Temple and Schur bounds for Cu₄ as a cubane

All 4 sites are Cu²⁺ (s = 1/2). H = Σ J Sᵢ·Sⱼ over 6 bonds (model values, cm⁻¹):
J = 60 on 3–4
J = 50 on 1–4
J = 40 on 1–2, 1–3, 2–3, 2–4
Bound E(S), the lowest energy of total spin S, and find the ground state's spin.

Bounds are rounded outwards (lower ones down, upper ones up), and the terms of Schur's sum are rounded up. Errors and differences come from the printed numbers.

With S(…) summing spins, H is H₀ = 40 S₁·S₃ + 50 S(1,3)·S₄ + 40 S(1,3,4)·S₂ plus V = 10 S₃·S₄. If S(1,3) and S(1,3,4) have spins a and b, H₀ has Kambe's levels ε = −5 a(a+1) + 5 b(b+1) + 20 S(S+1) − 63.75. Also 10 S₃·S₄ ≥ −10×(1/2)×(1/2 + 1) = −7.5.

By Weyl, a sector's nth level is at least its nth ε − 7.5; ρ is this bound for n = 2. Its first Kambe state has ⟨H⟩ = η ≥ E, where each bond of V adds J × projection factors × the dot product of the groups it joins. V's squared elements w to other states follow from 6j symbols, and only nonzero ones are listed. Temple gives E ≥ η − Σw/(ρ − η) if η < ρ. The Schur complement gives E ≥ L if L < ρ and Σ w/(ε − 7.5 − L) ≤ η − L.

S = 1, 3 multiplets: (a, b) = (1, 1/2) at ε = −30, (0, 1/2) at −20, (1, 3/2) at −15.
  η = −30 + 10×(1/2)×(−1) = −35, and ρ = −27.5.
  To (0, 1/2) at −20: w = 10²×3/16 = 18.75
  Temple: E ≥ −35 − 18.75/7.5 ≥ −37.50.
  Schur: L = −36.98 works, as 18.75/9.48 ≤ 1.978 ≤ 1.98.

S = 0, 2 multiplets: (a, b) = (1, 1/2) at ε = −70, (0, 1/2) at −60.
  η = −70 + 10×(1/2)×(−1) = −75, and ρ = −67.5.
  To (0, 1/2) at −60: w = 10²×3/16 = 18.75
  Temple: E ≥ −75 − 18.75/7.5 ≥ −77.50.
  Schur: L = −76.98 works, as 18.75/9.48 ≤ 1.978 ≤ 1.98.

Diagonalization certifies −36.16026 ≤ E(1) ≤ −36.16025. Errors from that upper end, relative to η − E ≈ −35 + 36.16025 = 1.16025, with Schur and Ritz keeping the lowest Kambe states exactly:
  Weyl: ≥ −37.5 (115%)
  Temple: ≥ −37.50 (115%)
  1 state: ≥ −36.98 (71%), ≤ −35 (100%)
  2 states: ≥ −36.16026 (<0.01%), ≤ −36.16025 (<0.01%)
Second-order perturbation theory, −35 − 18.75/10 ≈ −36.88, is too low by 62% of η − E.

For other spins Weyl gives E(2) ≥ 57.5 from (1, 3/2). So S = 0 is lowest, by between −36.16026 + 75 = 38.83974 and −36.16025 + 76.98 = 40.81975 cm⁻¹.